Delsarte–Yudin and Cohn–Woo three-point bounds for 15 particles on the sphere S² with the Riesz repulsion 1/√r

N = 15 classical particles lie on the unit sphere in ℝ³, and r is the chord between two. The energy E sums 1/√r over all 105 pairs, and E₀ is its minimum.

Bounds are rounded outwards (lower ones down, upper ones up). The percentages that pairs and triples leave or close come from the printed bounds, and shares of the slack are rounded so that they add up.

With t = x·y = 1 − r²/2, a pair has f(t) = 1/(2 − 2t)^(1/4). The zonal polynomials of S² are P₁ = t, P₂ = (3t² − 1)/2, P₃ = (5t³ − 3t)/2, P₄ = (35t⁴ − 30t² + 3)/8, P₅ = (63t⁵ − 70t³ + 15t)/8, P₆ = (231t⁶ − 315t⁴ + 105t² − 5)/16, … By the addition theorem, each structure factor S_k = 1 + (2/15) Σ_pairs P_k(t) is a sum of squares. For h = Σ c_k P_k,
E = 112.5 c₀ − 7.5 h(1) + Σ_pairs (f − h) + 7.5 Σ_(k≥1) c_k S_k,
so E₀ ≥ 112.5 c₀ − 7.5 h(1) if h ≤ f and c₁, c₂, … ≥ 0.

Where should h touch f? The uniform moments are ⟨t^j⟩ = 0, 1/3, 0, 1/5, 0, 1/7, … If S₁ to S_m vanished, a particle's 14 partners would have Σ t^j = 15⟨t^j⟩ − 1 = −1, 4, −1, 2, −1, 8/7, … up to j = m. Rule m, the Gauss or Radau quadrature for these sums, puts w partners at each root t of a polynomial. As f's derivatives are nonnegative, its Hermite interpolant there is an h ≤ f. Each has c_k ≥ 0, and proves E₀ ≥ 7.5 Σ w f. The last column is the rule's own 1 + Σ w P_(m+1)(t), which no real configuration can make negative. All entries are calculated from the unrounded t and w.
m | polynomial | t (w) | f(t) | lower bound | S_(m+1)
1 | 14t + 1 | −1/14 (14) | 0.8265 | 86.78 | −5.9
2 | (t + 1)(13t − 3) | −1 (3.44), 3/13 (10.56) | 0.7071, 0.8979 | 89.36 | −5.8
3 | 11t² + 2t − 3 | −0.621 (6.74), 0.439 (7.26) | 0.7452, 0.9717 | 90.576 | −3.2
4 | (t + 1)(15t² − 2t − 3) | −1 (1.43), −0.385 (6.74), 0.519 (5.83) | 0.7071, 0.7751, 1.010 | 90.915 | −2.1
5 | 10t³ + 5t² − 4t − 1 | −0.836 (3.1), −0.217 (5.76), 0.552 (5.14) | 0.7224, 0.8007, 1.028 | 91.0111 | 0.83
At m = 6, the rule has a root outside (−1, 1). Rule 5 has S₇ = 5.4, S₈ = 0.34, S₉ = −1.3, S₁₀ = 1.2, S₁₁ = 0.32. Imposing S_k ≥ 0 up to k = 20 gives 91.0190.

For an explicit h of degree 5, round the nodes to −0.85, −0.85, −0.2, −0.2, 0.55, 0.55 (doubled where h is tangent). Calculated unrounded and shown to 6 decimals, f's divided differences are
order 0: 0.721024, 0.721024, 0.803428, 0.803428, 1.02669, 1.02669
order 1: 0.097436, 0.126776, 0.167381, 0.297682, 0.570383
order 2: 0.04514, 0.062468, 0.173735, 0.363602
order 3: 0.02666, 0.079476, 0.253155
order 4: 0.037726, 0.124057
order 5: 0.061665
h = 0.721024 + 0.097436(t + 0.85) + 0.04514(t + 0.85)² + 0.02666(t + 0.85)²(t + 0.2) + 0.037726(t + 0.85)²(t + 0.2)² + 0.061665(t + 0.85)²(t + 0.2)²(t − 0.55)
= 0.84042 + 0.205641t + 0.123304t² + 0.123613t³ + 0.133306t⁴ + 0.061665t⁵
= 0.908182 + 0.306237 P₁ + 0.158378 P₂ + 0.076852 P₃ + 0.03047 P₄ + 0.00783 P₅.
Here f − h = (t + 0.85)²(t + 0.2)²(t − 0.55)² f⁽⁶⁾(ξ)/720 ≥ 0, h(1) = 1.487949 and E₀ ≥ 91.010.

Could real particles follow rule 5? Call its shells A, B, C. The polynomials ℓ_a = Σ ℓ_ak P_k that are 1 on shell a and 0 on the others are 0.2488 − 0.3907 P₁ + 0.7764 P₂, 0.2691 − 0.5953 P₁ − 1.4011 P₂, 0.4821 + 0.986 P₁ + 0.6247 P₂. Sums of their products would be uniform averages, so a pair in shell c, at t, would carry 15 Σ ℓ_ak ℓ_bk P_k(t)/n_k − ℓ_a(1)δ_bc − ℓ_b(1)δ_ac triangles with the other sides a and b, where n_k = 1, 3, 5 counts harmonics. The table uses the unrounded t and ℓ, and takes each triangle on one of its sides.
ab on c | Gram determinant | count
AA on A | −2.261 | 0.011
AB on A | −0.746 | −0.025
AC on A | 0.07 | 2.112
BB on A | 0.129 | 2.828
BC on A | 0.15 | 2.962
CC on A | −0.818 | 0.065
BB on B | 0.839 | 1.627
BC on B | 0.653 | 1.617
CC on B | 0.211 | 1.929
CC on C | 0.422 | 1.935
The count is negative for AB on A. The count is positive, although a negative determinant forbids the triangle, for AA on A and CC on A.

For three distinct particles x, y, z let u = x·y, v = x·z, p = y·z − uv and q = (1 − u²)(1 − v²). The zonal polynomials of the azimuths about x become Q₀ = 1, Q₁ = p, Q₂ = 2p² − q, Q₃ = 4p³ − 3pq, Q₄ = 8p⁴ − 8p²q + q², Q₅ = 16p⁵ − 20p³q + 5pq², … Averaged over triples, M_k[i, j] = 13⟨u^i v^j Q_k⟩ + ⟨u^(i+j) (1 − u²)^k⟩ is positive semidefinite, by the same addition theorem, and the Gram determinant requires q ≥ p². A semidefinite program adds this up to total degree D, and interval arithmetic verifies its bound.
D | moments | nearest shells t (w) with w > 0.06, uncertified | lower bound | seconds
10 | 66 | …, −0.54 (0.6), −0.32 (2.9), −0.11 (2.2), −0.04 (0.6), 0.56 (5) | no gain | 1.4
12 | 101 | …, −0.36 (2.7), −0.13 (3.3), 0.25 (0.2), 0.54 (3.9), 0.6 (1.1) | 91.0246 | 1.3
14 | 146 | …, −0.36 (2.6), −0.14 (3.3), 0.39 (0.7), 0.56 (4.2), 0.66 (0.3) | 91.0308 | 4.7
16 | 203 | …, −0.2 (3.7), 0.03 (0.6), 0.43 (1.3), 0.57 (3.7), 0.66 (0.2) | 91.0395 | 15

The best of 1000 numerical descents has, numerically, the point group D3, 3 kinds of site (6 + 6 + 3) and the Delaunay coordinations 5 (×12), 6 (×3), with t from −0.91 to 0.655. Its verified energy gives 91.0395 ≤ E₀ ≤ 91.0517. Random positions average 98.995, so the correlation energy (the amount that the upper bound saves) is 7.943. Pairs alone leave 0.41% of the correlation energy. Triples close 0% of that at D = 10, 17.1% at D = 12, 36.1% at D = 14 and 62.7% at D = 16, leaving 0.15%.

At D = 16 the gain over pairs (uncertified) falls to 7% without M₁, 30% without M₂, 25% without M₃, 57% without M₄ and 65% without M₅. It stays above 95% without any one of q ≥ p² and M₀. These tests don't cover the other constraints. S₁ to S₉ are 0, 0.0011, 0.00058, 0.0057, 0.0041, 1.5, 3.9, 0.41, 0.22 in the relaxed optimum (where 0 means under 10⁻⁴) and 0, 0.0010, 0.0061, 0.030, 1.8×10⁻⁵, 1.5, 3.9, 0.39, 0.17 in the trial. On the trial, the certificate's slack comes from penalized triangles (35%), M₁ (16%), M₃ (13%), M₂ (11%), M₅ (9%), M₄ (8%), M₀ (7%) and smaller terms (1%). No pair's slack can exceed the gap, so interval bounds on it show that a ground state has every r ≥ 0.46.